The order of the levels of a one-electron model of La⁵⁺

In the continuum in three dimensions, H = −½∇² + V(r) in atomic units, with V(r) = −(6 + 51/(1 + 4(e^(1.4r) − 1)))/r. The parameters are round model values. A level's label starts with its number of radial nodes plus ℓ + 1. In what order do the bound levels come, as 52 spin-½ particles fill them, and how short a proof does each step have?

Bounds are rounded outwards (lower ones down, upper ones up), and each staircase's heights away from the curve that it bounds, sometimes with an extra margin. Gaps between levels come from the printed numbers.

At a fixed energy ε, w = √r times the radial function obeys w″ = Qw in the variable ln r, with Q = (ℓ + ½)² + 2r²(V − ε). By Sturm's theorem its zeros count the sector's levels below ε, and raising Q can only remove zeros. So a staircase above Q can prove that one level is below ε, and a staircase below Q that the next is above. The table lists consecutive levels from a validated integration, leaving out the deepest, with the running number of states. It then gives the gap to the next level, between the middles of their intervals and relative to the lower one's binding energy, a separating ε, and the fewest steps found for the two staircases, with at most 60 each and round radii.

level | E between | states | gap | ε | steps
3p | −44.63 and −44.62 | 18 | 21% | −38 | 27 + 24
3d | −35.30 and −35.29 | 28 | 64% | −24 | 8 + 11
4s | −12.71 and −12.70 | 30 | 15% | – | none found
4p | −10.86 and −10.85 | 36 | 31% | −9 | 31 + 20
4d | −7.532 and −7.531 | 46 | 48% | −6 | 19 + 17
5s | −3.889 and −3.888 | 48 | 7.9% | – | none found
4f | −3.583 and −3.582 | 62 | 8.8% | – | none found
5p | −3.269 and −3.268 | 68 | 31% | −2.6 | 25 + 23
5d | −2.254 and −2.253 | 78 | 25% | −2 | 30 + 35
6s | −1.682 and −1.681 | 80 | – | – | –
In this model the 52 particles leave ten places free in 4f.

Two of these pairs of staircases are written out below. On a step of height ±k², let a be k times its length in ln r. Then y = w′/w becomes k(y + k tanh a)/(k + y tanh a) for +k², and k(y − k tan a)/(k + y tan a) for −k². A finite first step starts w at y = k, and the last step adds a zero if it's entered with y < −k. A wall is an infinitely high step, which starts w at zero or ends the count. Each row gives the radius where a step ends, its height (proved in interval arithmetic), a, the new y and the zeros so far. The proof itself uses unrounded a and y.

For 3d < −24, Q = 6.25 − 12r + 48r² − 102r/(4e^(1.4r) − 3), and a staircase above Q must give at least one zero:
r | height | a | y | zeros
0.057 | 6.26 | – | 2.502 | 0
0.093 | 1.36 | 0.5709 | 1.473 | 0
0.125 | −0.54 | 0.2173 | 0.9086 | 0
0.165 | −1.72 | 0.3641 | 0.3234 | 0
0.32 | −2.67 | 1.082 | −2.005 | 0
0.44 | 0.08 | 0.09007 | −5.448 | 0
0.76 | 15.84 | 2.175 | 4.699 | 1
∞ | wall | – | – | 1

For 4s > −24, Q = 0.25 − 12r + 48r² − 102r/(4e^(1.4r) − 3), and a staircase below Q must give at most three zeros:
r | height | a | y | zeros
0.0015 | 0.08 | – | 0.2828 | 0
0.0039 | −0.19 | 0.4165 | 0.06994 | 0
0.007 | −0.52 | 0.4218 | −0.2431 | 0
0.011 | −0.94 | 0.4382 | −0.7902 | 0
0.018 | −1.62 | 0.6268 | −3.111 | 0
0.052 | −4.32 | 2.205 | −0.09398 | 1
0.077 | −5.79 | 0.9446 | −3.616 | 1
0.43 | −9.3 | 5.245 | 0.5165 | 3
0.55 | −6.23 | 0.6143 | −1.086 | 3
0.7 | −1.78 | 0.3218 | −2.100 | 3
∞ | 6.04 | – | k ≈ 2.458 | 3

For 4d < −6, Q = 6.25 − 12r + 12r² − 102r/(4e^(1.4r) − 3), and a staircase above Q must give at least two zeros:
r | height | a | y | zeros
0.042 | 6.26 | – | 2.502 | 0
0.064 | 2.32 | 0.6416 | 1.743 | 0
0.083 | 0.79 | 0.2311 | 1.346 | 0
0.1 | −0.33 | 0.1070 | 1.026 | 0
0.12 | −1.2 | 0.1997 | 0.6760 | 0
0.14 | −2.08 | 0.2223 | 0.3164 | 0
0.16 | −2.84 | 0.2250 | −0.06648 | 0
0.185 | −3.5 | 0.2716 | −0.5934 | 0
0.22 | −4.2 | 0.3551 | −1.516 | 0
0.35 | −4.99 | 1.037 | 35.60 | 1
0.57 | −6.57 | 1.250 | 0.6513 | 1
0.68 | −5.78 | 0.4242 | −0.3872 | 1
0.78 | −4.72 | 0.2981 | −1.116 | 1
0.88 | −3.39 | 0.2221 | −1.774 | 1
1 | −1.46 | 0.1545 | −2.544 | 1
1.15 | 1.43 | 0.1671 | −3.622 | 1
1.4 | 7.35 | 0.5333 | −6.605 | 1
2.2 | 35.26 | 2.684 | 7.079 | 2
∞ | wall | – | – | 2

For 5s > −6, Q = 0.25 − 12r + 12r² − 102r/(4e^(1.4r) − 3), and a staircase below Q must give at most four zeros:
r | height | a | y | zeros
0.0013 | 0.1 | – | 0.3162 | 0
0.0031 | −0.1 | 0.2748 | 0.1771 | 0
0.0048 | −0.3 | 0.2395 | 0.04022 | 0
0.0076 | −0.6 | 0.3560 | −0.2431 | 0
0.0115 | −1 | 0.4142 | −0.7644 | 0
0.0185 | −1.7 | 0.6199 | −2.914 | 0
0.046 | −4 | 1.822 | 0.7312 | 1
0.065 | −5.3 | 0.7960 | −1.223 | 1
0.086 | −6.5 | 0.7138 | −5.872 | 1
0.165 | −9.7 | 2.029 | 0.09064 | 2
0.215 | −10.9 | 0.8739 | −3.731 | 2
0.83 | −12.9 | 4.852 | 2.603 | 4
1 | −10.1 | 0.5922 | 0.2999 | 4
1.15 | −7.5 | 0.3828 | −0.7687 | 4
1.35 | −4.6 | 0.3439 | −1.763 | 4
1.65 | −0.1 | 0.06346 | −2.762 | 4
∞ | 8.6 | – | k ≈ 2.933 | 4